Band minimum with Rashba spin–orbit coupling, in a rectangular lattice with plane group p2mm

A spin-½ particle in the infinite plane has H = p² + p₁σy − p₂σx + V, where p₁ and p₂ are the components of −i∇ along ∇x and across it (on the side of ∇y), and

V = −0.4 C₁ + 0.3 C₂
C₁ = cos x
C₂ = cos x cos y

The coordinates are the phases bᵢ·r of the cell's reciprocal basis, so ∇² = ∂x² + 0.75∂y², with energies in units of ħ²b₁²/2m. Reciprocal vectors G = (h, j) have integer entries, and |G|² = h² + 0.75j². Bound its least energy E₁ over all Bloch vectors.

Bounds are rounded outwards (lower ones down, upper ones up), and squared distances are rounded up. Percentages come from the printed numbers.

Term by term, V ≥ v = −(0.4×1 + 0.3×1) = −0.7. First bound E₀, the least energy of p² + V, whose eigenfunction is positive and so fully symmetric.

function | t = p² | mean square
f₁ = 1 | 0 | 1
f₂ = cos y | 0.75 | 1/2
f₃ = cos x | 1 | 1/2
f₄ = cos x cos y | 1.75 | 1/4
f₅ = cos 2x | 4 | 1/2
f₆ = cos 2x cos y | 4.75 | 1/4

C₁f₁ = f₃
C₂f₁ = f₄
Vf₁ = −0.4 f₃ + 0.3 f₄
C₁f₃ = (1/2) f₁ + (1/2) f₅
C₂f₃ = (1/2) f₂ + (1/2) f₆
Vf₃ = −0.2 f₁ + 0.15 f₂ − 0.2 f₅ + 0.15 f₆

Orthogonal to f₁ and f₃, p² + V ≥ t + v ≥ 0.75 − 0.7 = 0.05. So E = −0.105 is a lower bound if the Schur complement of p² + V − E on f₁ and f₃ is nonnegative. Each other function lowers that by at most the product of its couplings over t + v − E, which leaves [[a, b], [b, c]], with
a = 0.105 − 0.0225/1.155 ≥ 0.0855
c = 0.5525 − 0.01125/0.155 − 0.02/3.405 − 0.005625/4.155 ≥ 0.4726
b = −0.2
As a > 0 and ac ≥ b², E₀ ≥ −0.105. From above, f₁ + u f₃ has energy (−0.4 u + 0.5 u²)/(1 + 0.5 u²), and u = 0.37 gives E₀ ≤ −0.074. More functions give −0.0920 ≤ E₀ ≤ −0.0919.

Without V the least energy is min [p² − |p|] = −0.25, so E₁ ≥ −0.950. Multiplying the minimizing spinor plane wave by that eigenfunction gives E₁ ≤ E₀ − 0.25 ≤ −0.341. Completing squares, H = (p₁ + 0.5σy)² + (p₂ − 0.5σx)² − 0.5 + V. A gauge field, even a matrix one, can't bring the kinetic energy below that of the spinor's modulus, so this diamagnetic inequality gives E₁ ≥ E₀ − 0.5 ≥ −0.592. Or give a share s of p² to the spin terms and the rest to V, and add the two parts' least energies. These rows include the best of s = 0.1, 0.2, …, 0.9:

s | spin part ≥ | lattice part ≥ | E₁ ≥
0.5 | −0.500 | −0.176 | −0.676
0.7 | −0.358 | −0.259 | −0.617
0.9 | −0.278 | −0.427 | −0.705

V's symmetries, with the spin turned to match, and time reversal leave 1/4 of the zone, a quadrilateral with corners Γ = (0, 0), Y = (0, 1/2), X = (1/2, 0) and S = (1/2, 1/2). Keep 82 spinor waves, and use H ≥ p² − |p| − 0.7 on the rest, with |p| ≥ |G| − max |k|, in a Schur complement at energy 0.5, to get a lower matrix. Cut the domain into cells, and let μ be the lower matrix's least eigenvalue at k, which is at most the lowest band there. For any point c, μ − |k − c|² is concave in k, so its least value at the corners bounds the whole cell. With rounded entries, eight triangles give E₁ ≥ −0.437:

corners | μ there | c | squared distance to c | least difference
Γ, Y, (1/4, 1/4) | −0.315, −0.403, −0.389 | (0.09, 0.37) | 0.111, 0.021, 0.037 | −0.426
Γ, X, (1/4, 1/4) | −0.315, −0.368, −0.389 | (0.3, 0.09) | 0.097, 0.047, 0.022 | −0.415
(1/4, 1/4), Y, (1/4, 1/2) | −0.389, −0.403, −0.414 | (0.15, 0.44) | 0.038, 0.026, 0.013 | −0.429
(1/4, 1/4), (1/4, 1/2), (3/8, 3/8) | −0.389, −0.414, −0.420 | (0.33, 0.42) | 0.029, 0.012, 0.004 | −0.426
(1/4, 1/4), X, (1/2, 1/4) | −0.389, −0.368, −0.413 | (0.42, 0.24) | 0.029, 0.050, 0.007 | −0.420
(1/4, 1/4), (1/2, 1/4), (3/8, 3/8) | −0.389, −0.413, −0.420 | (0.42, 0.33) | 0.034, 0.012, 0.004 | −0.425
(3/8, 3/8), (1/4, 1/2), S | −0.420, −0.414, −0.424 | (0.4, 0.5) | 0.013, 0.023, 0.010 | −0.437
(3/8, 3/8), (1/2, 1/4), S | −0.420, −0.413, −0.424 | (0.48, 0.4) | 0.012, 0.018, 0.008 | −0.432

Ritz's value at (1/2, 7/16), found by the bisection below, gives E₁ ≤ −0.42549. The slack is the distance to the best upper bound, as a share of E₀ − E₁ ≈ 0.334. Now bisect the worst cell repeatedly, each half keeping its parent's bound if that is better. Here the corner values and distances aren't rounded.

method | E₁ ≥ | slack | time
diamagnetic | −0.592 | 50% | –
sharing, s = 0.7 | −0.617 | 57% | –
two triangles | −0.489 | 19% | 13 ms
eight triangles | −0.4344 | 2.7% | 70 ms
30 triangles | −0.42561 | 0.036% | 0.3 s

So −0.42561 ≤ E₁ ≤ −0.42549. At Γ the band is at least −0.315, so the minimum isn't there. The spin terms gain between 1.33 and 1.34 times what they do without V. At other couplings:

spin–orbit terms times | E₀ − E₁ | without V | a near-best k
0.5 | [0.079, 0.080] | 0.063 | (0.0005, 0.28)
1 | [0.333, 0.334] | 0.250 | (0.50, 0.44)
1.5 | [0.703, 0.704] | 0.563 | (0.50, 0.28)